Raising a lower bound with T1 and T2 operators, a few at a time: 6 electrons in 5 orbitals of methyloxirane with its C2–O bond stretched to 1.60 Å

Methyloxirane (C₃H₆O, SMILES CC1CO1, with its heavy atoms numbered from the left), with its C2–O bond stretched from 1.40 to 1.60 Å. Bond lengths in Å: C2–C3 1.47. We keep 6 electrons in 5 atom-centred combinations of RHF/6-31G* orbitals, and freeze the other 26. They are 1 = sp(O), 2 = sp(C2→C3), 3 = sp(C3→C2), 4 = sp(C2), 5 = p(O).

Let a_p and b_p remove an up and a down electron from orbital p, and E_pq = a_p†a_q + b_p†b_q. Then H = Σ h_pq E_pq + ½ Σ (pq|rs) (E_pq E_rs − δ_qr E_ps) is defined by these rounded integrals, with h_pq = h_qp and (pq|rs) = (qp|rs) = (rs|pq). Any others are set to zero. That can drop small repulsion integrals. With that and the rounding, this H is only a model of the active space. Energies are in millihartree.
h11 = −3479, h22 = −2283, h33 = −2214, h44 = −2281, h55 = −3118, h12 = 21, h13 = 31, h14 = 7, h15 = 102, h23 = −453, h24 = −122, h25 = 40, h34 = −83, h35 = 42, h45 = 149
(11|11) = 865, (11|22) = 279, (11|33) = 293, (11|44) = 354, (11|55) = 739, (22|22) = 802, (22|33) = 485, (22|44) = 595, (22|55) = 327, (33|33) = 776, (33|44) = 380, (33|55) = 336, (44|44) = 650, (44|55) = 420, (55|55) = 816
(12|12) = 2, (13|13) = 2, (14|14) = 9, (15|15) = 117, (23|23) = 16, (24|24) = 51, (34|34) = 2, (35|35) = 2, (45|45) = 13
(11|12) = 10, (11|13) = 9, (11|14) = 28, (11|15) = 14, (11|24) = 30, (11|25) = 7, (11|34) = 7, (11|45) = 29, (22|12) = −19, (22|13) = −12, (22|14) = −33, (22|15) = −27, (22|23) = 23, (22|24) = 29, (22|25) = −8, (22|35) = 10, (22|45) = 11, (33|12) = −12, (33|13) = −16, (33|14) = −12, (33|15) = −4, (33|23) = 20, (33|24) = 32, (33|25) = −3, (33|34) = −6, (33|35) = 13, (33|45) = −6, (44|12) = −13, (44|13) = −8, (44|14) = −30, (44|15) = −39, (44|23) = −2, (44|24) = 40, (44|25) = −8, (44|35) = 5, (44|45) = 2, (55|15) = −31, (55|24) = 39, (55|25) = 3, (55|34) = 6, (55|45) = 27
(12|14) = 3, (12|15) = 4, (12|23) = −2, (12|24) = −7, (13|14) = 2, (13|15) = 2, (13|23) = −2, (13|24) = −3, (14|15) = 11, (14|24) = −4, (15|24) = −2, (15|25) = 2, (15|35) = −4, (15|45) = −3, (23|24) = 4, (23|35) = 2, (24|25) = 2, (24|45) = −4

E₀ is the lowest energy of this finite-basis H for 6 electrons with total spin 0. ⟨H⟩ is linear in the moments γ_pq = ⟨E_pq⟩ and Γ(pq|rs) = ⟨E_pq E_rs⟩ − δ_qr γ_ps, the spin-free one- and two-electron reduced density matrices (RDMs). As H is real, we can take the state to be real, with γ_pq = γ_qp and Γ(pq|rs) = Γ(rs|pq) = Γ(qp|sr). Minimizing ⟨H⟩ over all values of the moments that meet a chosen set of necessary conditions is a semidefinite program, and gives a lower bound (the variational 2-RDM method, or bootstrap).

Our operators are the excitations E_pq, the triplet excitations M_pq = √6 b_p†a_q, the singlet pairs S_pq = b_q a_p + b_p a_q, the triplet pairs T_pq = √6 a_q a_p, the hole pairs S† and T†, and c_p = √2 a_p and c†. The square roots only clear fractions. Averaging a state over all directions of its spin leaves γ and Γ unchanged, so we always do so, for trial states too. Then γ and Γ determine the averages of our operators' products, through ⟨a_p†a_q⟩ = γ_pq/2, ⟨a_p†b_r†b_s a_q⟩ = [2Γ(pq|rs) + Γ(ps|rq)]/6 and ⟨a_p†a_r†a_s a_q⟩ = [Γ(pq|rs) − Γ(ps|rq)]/6, and the same with a and b exchanged.

The N-representability conditions that we impose are:
- Sum rules, two for the number of electrons and one for the total spin: Σ γ_pp = 6, Σ_r Γ(pq|rr) = 5γ_pq and Σ_r Γ(pr|rq) = −γ_pq.
- The square O†O has ⟨O†O⟩ ≥ 0 for every real combination O of the operators in a chosen basis, so that their moment matrix ⟨A†B⟩ is positive semidefinite. It has a block for each type of operator, and the constant 1 counts as type E. Complete blocks give the P (S, T), Q (S†, T†) and G (E, M) conditions.

For a cubic operator O, the three-body terms cancel in the anticommutator {O†, O} = O†O + OO†, which we take as its square. So ⟨{O†, O}⟩ ≥ 0 is one more condition on the same moments (Erdahl). Cubic operators in the basis get blocks of their own, with entries ⟨{A†, B}⟩. The blocks Ec and Ma hold the products E_pq c_r (spin 1/2) and M_pq a_r (spin 3/2), and if complete they give the T2 condition. Sc and Ta hold S_pq c_r (spin 1/2) and T_pq a_r (spin 3/2), and give T1. Not all are independent, as S_pq c_r + S_qr c_p + S_rp c_q = 0. As in the T2′ condition, block Ec can also take linear operators L′ and L″, through ⟨(O + L′)†(O + L′) + (O + L″)(O + L″)†⟩ ≥ 0.

This H is small enough to diagonalize, so we do that first. To make a trial state, we take the main kets of the exact lowest state, and optimize and round their amplitudes. This trial state, which we don't normalize, gives an upper bound. In its kets, pq creates the singlet pair a_p†b_q† + a_q†b_p†, and pp creates a_p†b_p†.
ψ = 500|11 23 55⟩ + 465|11 22 55⟩ + 377|11 33 55⟩ − 373|11 23 45⟩ − 318|11 33 45⟩ − 299|11 22 45⟩ + 138|11 23 44⟩ + 132|11 33 44⟩ + 103|11 22 44⟩ + 72|11 25 33⟩ − 66|11 22 35⟩ − 47|11 34 55⟩ − 34|11 24 55⟩ − 31|11 24 33⟩ + 26|11 22 34⟩ − 16|11 35 44⟩ − 16|14 33 55⟩ − 15|11 44 55⟩ − 14|11 24 35⟩ − 14|23 44 55⟩ − 14|33 44 55⟩ − 12|13 22 55⟩ − 11|11 25 44⟩ + 11|12 33 55⟩ − 10|22 44 55⟩ − 7|14 23 55⟩ + 7|15 22 44⟩ + 6|13 22 45⟩ − 5|12 33 45⟩ + 4|15 23 44⟩ + 3|14 22 55⟩ + 2|12 33 44⟩ − 2|13 22 44⟩ − 2|22 34 55⟩ + 2|24 33 55⟩
Its energy is U ≈ −11383.282, and its correlation energy, counted from the determinant of its most occupied natural orbitals, is 35. The orbitals hold 2.00, 1.03, 0.98, 0.57 and 1.43 electrons, each rounded separately. By the gap we mean U minus the lower bound, and by a gain or loss a rise or fall of the lower bound. We also use E₀ to judge our progress and decide when to stop.

We start with every linear and quadratic operator in the basis. The bound is then −11384.608.

At each step we look for single operators or small groups that would rule out the current minimizer, and shortlist them, mainly by cheap estimates that use ψ. We try each candidate by solving again, and keep the one that raises the bound most per operator. Those that we show or work through are picked afterwards: the winner, and a sample that favours large gains and violations. Choices are made before rounding, and ties or very near ties are broken arbitrarily. Gains, losses and computed bounds follow from the rounded gaps, so a very small gain or loss shows as zero. Moments, matrix entries, weights and other diagnostics are each rounded from unrounded values, so they can disagree in the last digits, or show as zero when small. Numbers are computed in floating point unless they are called proved. Proved bounds are rounded outwards, and the windows between them come from the printed numbers, as do percentages. By the minimizer we mean the optimal moments, taken near their analytic centre if they aren't unique.

The dual solution is a certificate: it writes ⟨H⟩ as the bound plus nonnegative terms, such as weighted squares. A term's slack is its value in ψ, so the slacks add up to the gap and show where the bound, or ψ, falls short. In a tight certificate, an operator's square can therefore have a large weight only if the operator nearly annihilates ψ. A certificate's split into squares isn't unique, so squares that we quote in different places can come from different splits.

Step 1. The gap is 1.326. We try 12 candidates, and show 6.
Terms with most slack, taking at most one from each block: the square of E42 − 0.83 E53 + 0.64 E35 − 0.58 E13 + … with weight 28 has 0.40; the square of M22 + 0.72 M33 + 0.32 M32 − 0.28 M54 + … with weight 53 has 0.19.
The off-diagonal moments that lower the minimizer's energy most, relative to ψ, are Γ(24|42) = −0.297 (−0.285 in ψ; coefficient 51 in ⟨H⟩, counting every term with this moment), Γ(24|24) = −0.009 (−0.005 in ψ; coefficient 51 in ⟨H⟩), γ15 = −0.0110 (−0.0102 in ψ; coefficient 204 in ⟨H⟩) and γ24 = −0.1075 (−0.1080 in ψ; coefficient −244 in ⟨H⟩).
Gains from some candidates: M22a3, M23a5, M42a5, M43a4 and M52a5 → 0.158; M23a4, M24a5, M32a3 and M52a5 → 0.025; S22c3, S33c4, S35c4, S44c3 and S55c2 → 0.086; S24c5, S25c4 and S33c4 → 0.009; S24c5, S25c4, S33c4, S44c3 and S55c2 → 0.189; S24c5, S33c4, S44c3 and S55c2 → 0.122.
A larger group can help where its members can't. So when progress is slow, we may also add many of a block's operators at once, and repeatedly drop those that the certificate needs least. Of the groups along the way that are small enough for one step (never over 14) and keep over 15% of the gain that the pruning starts with, we take the one that gains most per operator. Blocks that are hardly violated or lack fewer than four operators are left out. A dash means that the operators added gain too little to be worth pruning, or that pruning left no such group. In block Ec the pruning starts from only 64 of the missing operators.
block | lowest eigenvalue if complete | missing operators | gain from all | group left by pruning | its gain | per operator
Ec | −0.013 | 135 | 1.294 | – | – | –
Ma | −0.010 | 50 | 1.181 | M23a4, M32a3, M32a5, M34a5, M42a5, M43a5, M52a3, M52a4, M52a5, M53a4, M54a5 | 0.642 | 0.058
Sc | −0.012 | 50 | 1.153 | S22c1, S22c3, S22c4, S22c5, S23c1, S24c3, S25c3, S33c2, S33c4, S33c5, S34c2, S44c3 | 0.724 | 0.060
We keep S22c1, S22c3, S22c4, S22c5, S23c1, S24c3, S25c3, S33c2, S33c4, S33c5, S34c2 and S44c3.

In tables, O combines the new operators, and perhaps some already in the basis, so that its square has a negative average at the minimizer.

Steps 2 and 3, showing only what we keep:
step | gap | add | O | ⟨{O†, O}⟩ | in ψ | gain
2 | 0.602 | S35c4 | S24c3 − 0.8 S34c2 + 0.33 S35c4 − 0.17 S33c5 − 0.15 S25c3 | −0.0031 | 0.0015 | 0.092
3 | 0.510 | S44c2 | S22c3 + S33c2 − 0.2 S25c3 − 0.14 S22c5 + 0.12 S35c4 − 0.06 S44c2 | −0.00085 | 0.0020 | 0.089

If a square averages to −v at the minimizer, forcing it up to zero should raise the bound by about kv²/2, where k is its stiffness. A new operator often gains more than that, since it allows other squares too. One extra solve gives the stiffness of every square: 1/k = gᵀ(∇²Φ)⁻¹g, where g is the gradient of that average with respect to the independent moments, and Φ = −μ Σ log det is the interior-point solver's barrier, summed over the blocks and scalar inequalities, at the central path's point with μ = gap/200.

Step 4. The gap is 0.421. We try 38 candidates, and show 9.
add | lowest eigenvector of the enlarged matrix | eigenvalue −v | eigenvector's square in ψ | k | kv²/2 | gain
S12c5 | 0.5 S22c5 − 0.5 S33c5 − 0.4 S22c3 − 0.03 S12c5 + … | −0.00051 | 0.0011 | 50000 | 0.007 | 0.013
S23c5 | 0.6 S25c3 + 0.5 S22c3 + 0.4 S23c5 − 0.3 S24c3 + … | −0.0011 | 0.00019 | 39000 | 0.024 | 0.027
S24c1 | 0.6 S33c2 + 0.5 S22c3 − 0.5 S24c3 − 0.03 S24c1 + … | −0.00013 | 0.00023 | 240000 | 0.002 | 0.005
S33c1 | 0.4 S33c4 − 0.4 S22c4 + 0.4 S33c2 − 0.2 S33c1 + … | −0.00045 | 0.00024 | 99000 | 0.010 | 0.021
S44c5 | 0.5 S44c5 − 0.5 S22c5 + 0.4 S24c3 − 0.4 S22c4 + … | −0.0013 | 0.0013 | 3900 | 0.003 | 0.016
S45c2, S55c2 | 0.6 S33c2 + 0.4 S35c4 − 0.4 S55c2 − 0.3 S45c2 + … | −0.0041 | 0.0013 | 5200 | 0.044 | 0.054
S45c3 | 0.6 S35c4 + 0.6 S33c2 + 0.3 S22c3 + 0.2 S45c3 + … | −0.00046 | 0.00049 | 120000 | 0.013 | 0.017
S55c2 | 0.6 S35c4 + 0.5 S33c2 − 0.3 S55c2 − 0.3 S22c3 + … | −0.0025 | 0.0014 | 9300 | 0.029 | 0.040
S55c4 | 0.6 S33c4 − 0.4 S25c3 − 0.4 S22c4 − 0.4 S55c4 + … | −0.00083 | 0.0021 | 4700 | 0.002 | 0.005
We keep S55c2, which takes three electrons from sp(C2→C3) and p(O). To see why S35c4 and S55c2 go together, note that S35c4|11 23 45⟩ = −0.5 S55c2|11 22 55⟩ and S35c4|11 24 35⟩ = S55c2|11 22 55⟩. In ψ, |11 23 45⟩, |11 24 35⟩ and |11 22 55⟩ have amplitudes −373, −14 and 465, so they cancel in S35c4 − 0.37 S55c2. Its square averages to 0.13 in ψ, against 0.48 for S35c4 alone.

Step 5. The gap is 0.381. We try 39 candidates, and show 9.
Slack in each block or other part of the certificate, leaving out any that rounds to zero: E 0.172, M 0.030, S 0.026, S† 0.019, T† 0.026, Sc 0.108.
Terms with most slack: the square of E44 − 0.95 E54 − 0.88 E15 − 0.8 + … with weight 108 has 0.10; the square of S24c3 − 0.75 S22c5 − 0.53 S22c4 + 0.47 S22c3 + … with weight 37 has 0.06.
add | eigenvector | −v | in ψ | k | kv²/2 | gain
S12c3 | 0.6 S22c5 − 0.5 S33c5 − 0.3 S22c3 + 0.2 S12c3 + … | −0.00056 | 0.0010 | 34000 | 0.005 | 0.009
S14c2 | 0.5 S22c5 − 0.5 S33c5 − 0.3 S34c2 − 0.06 S14c2 + … | −0.00095 | 0.00094 | 32000 | 0.014 | 0.019
S14c3, S35c2 | 0.6 S35c2 − 0.5 S25c3 − 0.3 S22c3 + 0.3 S22c5 + … | −0.0024 | 0.00032 | 13000 | 0.037 | 0.034
S15c3 | 0.5 S22c5 − 0.5 S33c5 − 0.4 S34c2 + 0.03 S15c3 + … | −0.00083 | 0.0010 | 33000 | 0.011 | 0.016
S24c5 | 0.6 S24c5 + 0.5 S33c2 + 0.3 S35c4 + 0.3 S24c3 + … | −0.0010 | 0.00058 | 28000 | 0.014 | 0.022
S25c1 | 0.6 S33c2 − 0.6 S24c3 + 0.4 S34c2 + 0.013 S25c1 + … | −0.000080 | 0.00022 | 540000 | 0.002 | 0.004
S33c1 | 0.5 S22c4 − 0.4 S33c4 − 0.4 S23c1 + 0.2 S33c1 + … | −0.00047 | 0.00036 | 84000 | 0.009 | 0.020
S35c2 | 0.7 S35c2 − 0.4 S22c3 − 0.4 S25c3 + 0.2 S24c3 + … | −0.0015 | 0.00058 | 15000 | 0.017 | 0.015
S45c3 | 0.6 S35c4 + 0.4 S22c3 − 0.3 S33c4 + 0.2 S45c3 + … | −0.00019 | 0.00069 | 150000 | 0.003 | 0.003
We keep S24c5, which takes three electrons from sp(C2→C3), sp(C2) and p(O).

Step 6. The gap is 0.359. We try 36 candidates, and show 7.
add | eigenvector | −v | in ψ | k | kv²/2 | gain
S14c2, S35c2 | 0.6 S35c2 − 0.5 S25c3 − 0.4 S22c3 + 0.3 S22c5 + … | −0.0024 | 0.00036 | 13000 | 0.037 | 0.041
S14c3, S35c2 | 0.6 S35c2 − 0.5 S25c3 − 0.4 S22c3 + 0.3 S22c5 + … | −0.0025 | 0.00030 | 13000 | 0.041 | 0.043
S23c5 | 0.6 S22c3 + 0.6 S25c3 + 0.4 S23c5 + 0.2 S34c2 + … | −0.0010 | 0.00027 | 41000 | 0.021 | 0.020
S33c1 | 0.5 S22c4 − 0.5 S33c4 − 0.4 S23c1 + 0.2 S33c1 + … | −0.00055 | 0.00043 | 65000 | 0.010 | 0.023
S34c1 | 0.7 S33c2 − 0.4 S24c3 + 0.3 S34c2 − 0.022 S34c1 + … | −0.000072 | 0.00029 | 530000 | 0.001 | 0.003
S35c2 | 0.7 S35c2 − 0.5 S22c3 − 0.4 S25c3 − 0.2 S34c2 + … | −0.0016 | 0.00056 | 15000 | 0.019 | 0.020
S55c4 | 0.6 S33c4 − 0.5 S22c4 − 0.3 S25c3 + 0.3 S55c4 + … | −0.00034 | 0.0010 | 23000 | 0.001 | 0.004
We keep S33c1, which takes three electrons from sp(O) and sp(C3→C2).

Step 7. The gap is 0.336. We try 32 candidates, and show 7.
add | eigenvector | −v | in ψ | k | kv²/2 | gain
S13c2 | 0.5 S22c5 − 0.4 S22c3 − 0.4 S33c5 − 0.2 S13c2 + … | −0.00046 | 0.00082 | 43000 | 0.005 | 0.006
S14c3 | 0.5 S33c5 − 0.5 S22c5 − 0.4 S33c4 + 0.06 S14c3 + … | −0.00083 | 0.00075 | 33000 | 0.011 | 0.010
S23c5 | 0.5 S25c3 + 0.5 S22c3 + 0.4 S23c5 + 0.3 S33c4 + … | −0.0010 | 0.00012 | 46000 | 0.023 | 0.023
S35c1 | 0.5 S22c4 − 0.4 S33c4 + 0.4 S33c2 + 0.016 S35c1 + … | −0.000092 | 0.00028 | 580000 | 0.002 | 0.005
S35c2 | 0.7 S35c2 − 0.5 S22c3 − 0.3 S25c3 − 0.2 S33c4 + … | −0.0016 | 0.00027 | 17000 | 0.022 | 0.023
S44c1 | 0.6 S24c5 + 0.5 S35c4 − 0.4 S55c2 + 0.014 S44c1 + … | −0.000049 | 0.00084 | 110000 | <0.001 | 0.000
S45c3 | 0.7 S35c4 + 0.5 S22c3 + 0.4 S24c5 + 0.1 S45c3 + … | −0.00010 | 0.00042 | 370000 | 0.002 | 0.004
We keep S23c5, which takes three electrons from sp(C2→C3), sp(C3→C2) and p(O). Note that S25c3|11 23 55⟩ = −0.5 S23c5|11 23 55⟩. So this ket of ψ is annihilated by S25c3 + 0.5 S23c5. Its square averages to 0.025 in ψ, against 0.64 for S25c3 alone. The new certificate has S23c5 in the square of S25c3 + 0.66 S23c5 − 0.43 S24c3 + 0.43 S22c3 + …, with weight 27, and its cross terms with S23c5 supply 16 of the coefficient 22 of Γ(22|45) in ⟨H⟩.

Step 8. The gap is 0.313. We try 35 candidates, and show 8.
add | eigenvector | −v | in ψ | k | kv²/2 | gain
S11c3 | 0.5 S24c5 + 0.5 S24c3 + 0.3 S33c2 − 0.009 S11c3 + … | −0.00031 | 0.00021 | 240000 | 0.012 | 0.014
S14c3 | 0.5 S25c3 + 0.4 S34c2 + 0.4 S22c3 + 0.05 S14c3 + … | −0.00043 | 0.00035 | 67000 | 0.006 | 0.016
S15c2 | 0.5 S25c3 + 0.4 S22c3 + 0.3 S34c2 − 0.03 S15c2 + … | −0.00041 | 0.00041 | 65000 | 0.005 | 0.012
S24c1 | 0.6 S25c3 + 0.4 S33c2 + 0.4 S23c5 − 0.04 S24c1 + … | −0.00018 | 0.00031 | 450000 | 0.007 | 0.010
S25c1 | 0.5 S25c3 + 0.4 S24c5 + 0.3 S33c2 + 0.023 S25c1 + … | −0.00022 | 0.00044 | 250000 | 0.006 | 0.009
S45c2, S55c3 | 0.5 S22c3 + 0.4 S45c2 + 0.4 S35c4 + 0.3 S44c3 + … | −0.00089 | 0.00029 | 26000 | 0.010 | 0.026
S45c3, S55c3 | 0.6 S22c3 + 0.4 S24c3 − 0.4 S24c5 + 0.3 S44c3 + … | −0.00072 | 0.00030 | 43000 | 0.011 | 0.027
S55c3 | 0.7 S22c3 + 0.3 S24c3 − 0.3 S24c5 − 0.1 S55c3 + … | −0.00047 | 0.00029 | 69000 | 0.008 | 0.013
We keep S14c3, which takes three electrons from sp(O), sp(C3→C2) and sp(C2).

Step 9. The gap is 0.297. We try 34 candidates, and show 6.
add | eigenvector | −v | in ψ | k | kv²/2 | gain
S11c2 | 0.5 S24c5 + 0.4 S24c3 + 0.4 S33c2 − 0.01 S11c2 + … | −0.00039 | 0.00025 | 200000 | 0.015 | 0.019
S11c3 | 0.5 S24c5 + 0.4 S24c3 + 0.4 S33c2 − 0.01 S11c3 + … | −0.00036 | 0.00027 | 210000 | 0.014 | 0.016
S15c2 | 0.7 S24c5 + 0.4 S35c4 − 0.4 S55c2 − 0.04 S15c2 + … | −0.00014 | 0.00071 | 120000 | 0.001 | 0.003
S15c3 | 0.6 S24c3 + 0.5 S24c5 − 0.4 S34c2 − 0.014 S15c3 + … | −0.000022 | 0.00039 | 1000000 | <0.001 | 0.001
S45c3, S55c3 | 0.5 S22c3 − 0.4 S24c5 + 0.4 S24c3 + 0.3 S44c3 + … | −0.00078 | 0.00031 | 52000 | 0.016 | 0.037
S55c3 | 0.7 S22c3 − 0.4 S24c5 + 0.3 S24c3 − 0.1 S55c3 + … | −0.00039 | 0.00032 | 75000 | 0.006 | 0.010
We keep S11c2, which takes three electrons from sp(O) and sp(C2→C3).

Step 10. The gap is 0.278. We try 32 candidates, and show 10.
Slack by part: E 0.139, M 0.029, S 0.007, S† 0.020, T† 0.015, Sc 0.068.
add | eigenvector | −v | in ψ | k | kv²/2 | gain
S13c4 | 0.6 S25c3 + 0.4 S22c4 − 0.3 S33c4 + 0.03 S13c4 + … | −0.00013 | 0.00028 | 720000 | 0.006 | 0.010
S25c1 | 0.5 S25c3 + 0.5 S24c5 + 0.3 S22c4 + 0.021 S25c1 + … | −0.00019 | 0.00040 | 340000 | 0.006 | 0.010
S25c4 | 0.6 S22c3 + 0.4 S24c3 − 0.4 S22c5 + 0.2 S25c4 + … | −0.00019 | 0.00026 | 340000 | 0.006 | 0.010
S35c1 | 0.5 S25c3 + 0.4 S24c5 + 0.4 S22c4 + 0.021 S35c1 + … | −0.00016 | 0.00036 | 530000 | 0.007 | 0.010
S45c2, S45c3, S55c3 | 0.5 S44c3 + 0.4 S22c3 + 0.4 S45c2 + 0.3 S55c2 + … | −0.0010 | 0.00028 | 27000 | 0.014 | 0.040
S45c2, S55c3 | 0.4 S45c2 + 0.4 S55c2 + 0.4 S44c3 + 0.4 S22c3 + … | −0.00082 | 0.00033 | 34000 | 0.011 | 0.026
S45c3 | 0.7 S33c2 − 0.5 S22c3 − 0.3 S35c4 − 0.1 S45c3 + … | −0.00011 | 0.00014 | 690000 | 0.004 | 0.005
S45c3, S55c3 | 0.6 S22c3 − 0.5 S24c5 + 0.3 S44c3 − 0.3 S45c3 + … | −0.00066 | 0.00030 | 45000 | 0.010 | 0.027
S55c3 | 0.8 S22c3 − 0.4 S24c5 − 0.3 S33c2 − 0.1 S55c3 + … | −0.00037 | 0.00031 | 71000 | 0.005 | 0.008
S55c4 | 0.5 S33c4 − 0.5 S22c4 − 0.3 S24c5 + 0.1 S55c4 + … | −0.000042 | 0.00033 | 230000 | <0.001 | 0.001
We keep S45c3 and S55c3. Note that S35c4|11 23 45⟩ = −0.5 S45c3|11 23 45⟩ and S35c4|11 24 35⟩ = S45c3|11 23 45⟩. In ψ, |11 23 45⟩ and |11 24 35⟩ have amplitudes −373 and −14, so they cancel in S35c4 + 0.46 S45c3. Its square averages to 0.021 in ψ, against 0.48 for S35c4 alone. The new certificate has S45c3 in the square of S24c5 − 0.87 S33c2 + 0.66 S35c4 + 0.61 S45c3 + …, with weight 18.

Step 11. The gap is 0.251. We try 30 candidates, and show 8.
Terms with most slack: the square of E44 − 0.93 E15 + 0.91 E22 − 1.11 + … with weight 95 has 0.09; the square of S22c4 − 0.89 S33c4 + 0.73 S22c5 + 0.56 S24c5 + … with weight 27 has 0.033.
add | eigenvector | −v | in ψ | k | kv²/2 | gain
S12c5 | 0.4 S24c5 + 0.4 S25c3 + 0.3 S22c4 − 0.023 S12c5 + … | −0.00022 | 0.00017 | 590000 | 0.014 | 0.018
S13c4 | 0.4 S25c3 + 0.4 S22c4 + 0.4 S24c5 + 0.04 S13c4 + … | −0.00020 | 0.00018 | 570000 | 0.011 | 0.017
S13c5 | 0.5 S24c5 + 0.4 S22c4 + 0.3 S25c3 − 0.025 S13c5 + … | −0.00024 | 0.00019 | 630000 | 0.018 | 0.020
S15c3 | 0.6 S24c3 − 0.4 S34c2 + 0.4 S22c3 − 0.04 S15c3 + … | −0.00014 | 0.00022 | 190000 | 0.002 | 0.004
S15c4 | 0.5 S25c3 + 0.5 S24c5 + 0.3 S23c5 + 0.006 S15c4 + … | −0.000019 | 0.00023 | 760000 | <0.001 | 0.001
S34c1 | 0.4 S25c3 + 0.4 S22c4 + 0.4 S24c5 − 0.04 S34c1 + … | −0.00021 | 0.00018 | 560000 | 0.012 | 0.017
S44c5 | 0.6 S24c5 + 0.3 S34c2 − 0.3 S44c3 + 0.2 S44c5 + … | −0.00010 | 0.00023 | 460000 | 0.002 | 0.004
S45c2 | 0.5 S45c2 + 0.5 S44c3 + 0.4 S55c2 − 0.3 S55c3 + … | −0.00047 | 0.00021 | 100000 | 0.011 | 0.013
We keep S13c5, which takes three electrons from sp(O), sp(C3→C2) and p(O).

Step 12. The gap is 0.231. We try 28 candidates, and show 7.
add | eigenvector | −v | in ψ | k | kv²/2 | gain
S14c5 | 0.4 S24c3 − 0.4 S24c5 − 0.4 S34c2 − 0.008 S14c5 + … | −0.000023 | 0.00014 | 2200000 | 0.001 | 0.002
S25c4 | 0.5 S25c4 − 0.4 S44c3 + 0.3 S22c3 − 0.3 S55c2 + … | −0.00044 | 0.00013 | 99000 | 0.010 | 0.014
S34c1 | 0.4 S25c3 − 0.4 S24c5 + 0.3 S22c4 − 0.04 S34c1 + … | −0.000037 | 0.00022 | 1500000 | 0.001 | 0.002
S35c1 | 0.5 S22c3 − 0.4 S34c2 + 0.3 S24c3 + 0.025 S35c1 + … | −0.000048 | 0.00018 | 550000 | 0.001 | 0.002
S44c5 | 0.6 S24c5 − 0.3 S44c3 + 0.3 S34c2 + 0.2 S44c5 + … | −0.00010 | 0.00019 | 520000 | 0.003 | 0.004
S45c2 | 0.5 S45c2 + 0.4 S44c3 + 0.4 S55c2 − 0.3 S22c3 + … | −0.00052 | 0.00017 | 86000 | 0.012 | 0.014
S55c1 | 0.4 S24c3 − 0.4 S24c5 − 0.3 S25c3 − 0.003 S55c1 + … | −0.000022 | 0.00013 | 2400000 | 0.001 | 0.002
We keep S25c4, which takes three electrons from sp(C2→C3), sp(C2) and p(O). Note that (S25c4)†|11 23 45⟩ = −0.5 (S44c3)†|11 22 55⟩ and (S25c4)†|11 24 35⟩ = −0.5 (S44c3)†|11 22 55⟩. In ψ, |11 23 45⟩, |11 24 35⟩ and |11 22 55⟩ have amplitudes −373, −14 and 465, so they cancel in the adjoint of S25c4 − 0.42 S44c3. Its square averages to 0.16 in ψ, against 0.55 for S25c4 alone. The new certificate has S25c4 in the square of S25c3 − 0.77 S24c5 − 0.57 S25c4 + 0.52 S44c3 + 0.46 S55c2 + …, with weight 35, and its cross terms with S25c4 supply 36 of the coefficient 54 of Γ(45|55) in ⟨H⟩.

Step 13. The gap is 0.217. We try 31 candidates, and show 4.
Gains from some candidates: S11c3 → 0.002; S13c4 and S24c1 → 0.012; S14c2 → 0.006; S45c1 → 0.005.
We again add many operators at once and prune them. In block Ec the pruning starts from only 64 of the missing operators.
block | lowest eigenvalue if complete | missing operators | gain from all | group left by pruning | its gain | per operator
Ec | −0.0039 | 135 | 0.185 | – | – | –
Ma | −0.0010 | 50 | 0.073 | – | – | –
Sc | −0.00074 | 26 | 0.044 | S24c1, S34c1 | 0.012 | 0.0060
We keep S13c4 and S24c1.

Steps 14 to 16, showing only what we keep:
step | gap | add | O | ⟨{O†, O}⟩ | in ψ | gain
14 | 0.205 | S15c4 | (no short one found with round coefficients and a sizeable violation) | – | – | 0.004
15 | 0.201 | S12c3 | (no short one found with round coefficients and a sizeable violation) | – | – | 0.004
16 | 0.197 | S12c5 | (no short one found with round coefficients and a sizeable violation) | – | – | 0.003

At step 14 we also tried adding many operators at once and pruning them, but got no better small group. With 29 operators added, the bound is −11383.476 and the gap is 0.194. We stop here to keep the program small.

To judge what completing one block would gain, we can add up kv²/2 over the negative eigenvectors that it would have at the last minimizer:
block | lowest eigenvalue | Σ kv²/2 | gain
Ec | −0.0038 | 0.27 | 0.162
Ma | −0.00064 | 0.061 | 0.051
Sc | −0.00058 | 0.010 | 0.021
Ta | 0 | 0 | 0.000
Completing every cubic block would leave a gap of 0.032.

Call an orbital full if it holds over 1.5 electrons in ψ, empty if under 0.5, and otherwise half-full. This is what the bound loses when a whole class of operators is taken out of the basis, leaving aside the constant and any linear operators:
block | takes electrons from | puts them into | operators | loss
Sc | full, full, half-full | – | 1 | 0.013
Sc | full, half-full, half-full | – | 10 | 0.257
Sc | half-full, half-full, half-full | – | 18 | 1.132

A cheaper search takes the candidate with the highest score per operator at each step, without trying the others. Let −v be the lowest eigenvalue that the candidate's block would have at the minimizer, and s the average in ψ of that eigenvector's square. To offset the factors √6, we divide the violations in blocks Ma and Ta by 1.5 before comparing them. From the same start, each score picks up to 13 operators, and stops sooner if it finds no candidate that fits. These are its picks, and the gap after each:
By the violation v: S24c5, S33c4, S44c3 and S55c2 → 1.204; S22c3 and S35c4 → 1.107; S33c2 and S44c2 → 1.060; S25c4 → 1.012; S34c2 → 0.936; S55c3 → 0.849; S24c3 → 0.759; S22c4 → 0.662.
By the relative violation v/(v + s): S24c5, S33c4, S44c3 and S55c2 → 1.204; S25c4 → 1.137; S22c3 and S35c4 → 1.077; S44c2 → 1.022; S55c3 → 0.999; S34c2 → 0.933; S23c4 → 0.789; S22c4 → 0.704; S33c2 → 0.662.
By their product v²/(v + s): S24c5, S33c4, S44c3 and S55c2 → 1.204; S22c3 and S34c2 → 1.073; S22c4 and S24c3 → 0.939; S22c5 and S35c2 → 0.740; S25c3 → 0.669; S33c2 and S44c2 → 0.584.
By the estimate kv²/2, capped at gap × v/(v + s): S24c5, S33c4, S44c3 and S55c2 → 1.204; S45c2 → 1.137; S22c3 and S35c4 → 1.077; S22c4, S24c3 and S34c2 → 0.792; S22c5 and S23c5 → 0.631; S23c1 → 0.540.
The search above, which also added many operators at once and pruned them, left 0.510 after 13 operators.

The sum-of-squares certificate for the conditions that we chose, rounded to rational numbers and verified in exact arithmetic, proves E₀ ≥ −11383.476. These are some of its main squares:
weight | operator | slack
123 | S25c3 + 0.53 S23c5 − 0.41 S24c3 + 0.26 S34c2 + … | 0.006
74 | S33c2 + 0.24 S22c3 − 0.18 S24c3 + 0.12 S12c3 + … | 0.003
51 | S22c3 − 0.17 S12c3 + 0.15 S34c2 − 0.13 S22c4 + … | 0.002
35 | S24c5 − 0.67 S44c3 − 0.64 S55c2 + 0.54 S25c4 + … | 0.010
20 | S22c4 − 0.98 S23c1 − 0.93 S33c4 + 0.85 S22c5 + … | 0.017
18 | S24c3 − 0.82 S34c2 − 0.26 S12c3 − 0.21 S45c3 + … | 0.002
Note that (S24c3)†|11 23 55⟩ = (S34c2)†|11 23 55⟩. So this ket of ψ is annihilated by the adjoint of S24c3 − S34c2. Its square averages to 0.052 in ψ, against 0.55 for S24c3 alone.

With the trial state, we have proved −11383.476 ≤ E₀ ≤ −11383.281, a window of 0.195, or 0.56% of ψ's correlation energy. Our earlier diagonalization gave E₀ ≈ −11383.311, so the lower bound is off by 0.165 and the upper by 0.030.